Glauber dynamics of the Ising ferromagnet in a field on the square bilayer

Every site of the square bilayer (each site has 4 in-plane bonds and 1 interlayer bond) has a spin + or −. A configuration's weight has a factor 6/5 per in-plane bond with equal spins, 5/2 per interlayer bond with equal spins and 2 per +. At rate 1 each site is redrawn given the rest. Bound the generator's least nonzero decay rate Δ, for all large periodic systems whose sides are multiples of 6 cells.

All bounds and ranges are rounded outwards (lower limits down, upper ones up). The percentage width comes from the printed bounds.

Dobrushin's bound. A one-site difference between two coupled copies heals at rate 1. It spreads to a neighbour no faster than its influence, the total variation by which it changes that neighbour's law. So Δ ≥ 1 − Σ influence. Throughout, outside neighbours are treated as independent, even if shared or adjacent, which only adds cases. A site's law, as one neighbour (the partner) changes, with one row for each value of its odds:
other neighbours | odds +:− without the partner | P(+) if the partner is +, − | influence (decimals rounded up)
in-plane bond:
in-plane +++, interlayer + | 216:25 | 1296/1421, 36/41 | 0.0340
in-plane +++, interlayer − | 864:625 | 5184/8309, 144/269 | 0.0886
in-plane ++−, interlayer + | 6:1 | 36/41, 5/6 | 11/246
in-plane ++−, interlayer − | 24:25 | 144/269, 4/9 | 220/2421
in-plane +−−, interlayer + | 25:6 | 5/6, 125/161 | 55/966
in-plane +−−, interlayer − | 2:3 | 4/9, 5/14 | 11/126
in-plane −−−, interlayer + | 625:216 | 125/161, 3125/4421 | 0.0696
in-plane −−−, interlayer − | 25:54 | 5/14, 125/449 | 495/6286
interlayer bond:
in-plane ++++ | 2592:625 | 1296/1421, 5184/8309 | 0.2882
in-plane +++− | 72:25 | 36/41, 144/269 | 0.3428
in-plane ++−− | 2:1 | 5/6, 4/9 | 7/18
in-plane +−−− | 25:18 | 125/161, 5/14 | 135/322
in-plane −−−− | 625:648 | 3125/4421, 125/449 | 0.4285
With the largest influences rounded up, 1 − (4·0.0909 + 1·0.4285) gives Δ ≥ 0.2079.

Pairs. Minus the generator is a sum H of projectors hₓ = 1 − (conditional average over site x), which commute unless adjacent, so H² ≥ H + Σ{h,h′} over bonds. Also {h,h′} ≥ −c(h + h′), with c the two sites' maximal correlation given the rest. The largest distinct values:
bond | their odds without each other | joint weights | c²
in-plane | 24:25, 24:25 | [[576,500], [500,625]] | 110000²/(1076·1125·1076·1125) = 0.00826
interlayer | 625:648, 625:648 | [[390625,162000], [162000,419904]] | 0.1836
So the largest c on each bond equals the largest influence, and this gains nothing on Dobrushin.

The coefficient of h may depend on the other sites, which h leaves alone. An exact check shows {h,h′} + ah + a′h′ ≥ 0 with these a, listed by the site's odds without its partner, for partner +, −:
in-plane bond: 216:25 → 0.06, 0.01; 864:625 → 0.13, 0.05; 625:216 → 0.09, 0.04; 6:1 → 0.05, 0.02; 24:25 → 0.15, 0.05; 25:6 → 0.07, 0.03; 25:54 → 0.15, 0.06; 2:3 → 0.15, 0.06
interlayer bond: 2592:625 → 0.45, 0.15; 72:25 → 0.5, 0.19; 625:648 → 0.53, 0.44; 2:1 → 0.49, 0.27; 25:18 → 0.5, 0.36
Over its bonds, a site's a add up, for example, to 0.01 + 3·0.05 + 0.5 = 0.66 amid in-plane +++−, interlayer +; 2·0.02 + 2·0.07 + 0.49 = 0.67 amid in-plane ++−−, interlayer +; 0.05 + 3·0.15 + 0.19 = 0.69 amid in-plane +++−, interlayer −; 2·0.05 + 2·0.15 + 0.27 = 0.67 amid in-plane ++−−, interlayer −; 0.09 + 3·0.03 + 0.5 = 0.68 amid in-plane +−−−, interlayer +; 0.15 + 3·0.06 + 0.36 = 0.69 amid in-plane +−−−, interlayer −; 4·0.04 + 0.53 = 0.69 amid in-plane −−−−, interlayer +. The largest possible sum is 0.69, so Δ ≥ 0.31.

Clusters. A semidefinite program shares the products in H² among the bonds and the connected sets of k sites, so that each set's Σb{h,h′} + Σah is ≥ 0 for every boundary. Then Δ ≥ 1 − Σa, summed over the sets that contain a site.
k | shapes | boundary cases | Δ ≥ (each a constant) | Δ ≥ (each a depends on the neighbours) | unknowns in the latter | seconds
2 | 2 | 51 | 0.208 | 0.348 | 26 | 0.04
3 | 2 | 427 | 0.245 | 0.416 | 107 | 0.6
4 | 7 | 4042 | 0.281 | 0.429 | 299 | 43
Without the positive products of non-neighbours, k = 4 gives 0.378.

Upper bound. Δ ≤ ⟨H²⟩/⟨H⟩ for any test function. Take Σεₓuₓ, with u = 1, −1 on +, − and ε of one sign. With dₓ = hₓuₓ, the ratio is 1 + 2Σ_bonds Re(ε*ε′)⟨dd′⟩/Σ_sites |ε|²⟨d²⟩. Each average lies between its extremes over all boundary conditions of a surrounding patch:
patch | ⟨d²⟩ | ⟨dd′⟩ in-plane | ⟨dd′⟩ interlayer | Δ ≤
10 sites (0.02 s) | 0.455 to 0.694 | −0.0499 to −0.0201 | −0.232 to −0.15 | 0.669
14 sites (0.03 s) | 0.475 to 0.594 | −0.0406 to −0.0214 | −0.21 to −0.152 | 0.600
20 sites (0.8 s) | 0.48 to 0.557 | −0.0306 to −0.0229 | −0.185 to −0.156 | 0.556
Per cell, the last is 1 + (−8·0.0229 − 2·0.156)/(2·0.557). So 0.429 ≤ Δ ≤ 0.556, a width of 23% of the upper bound.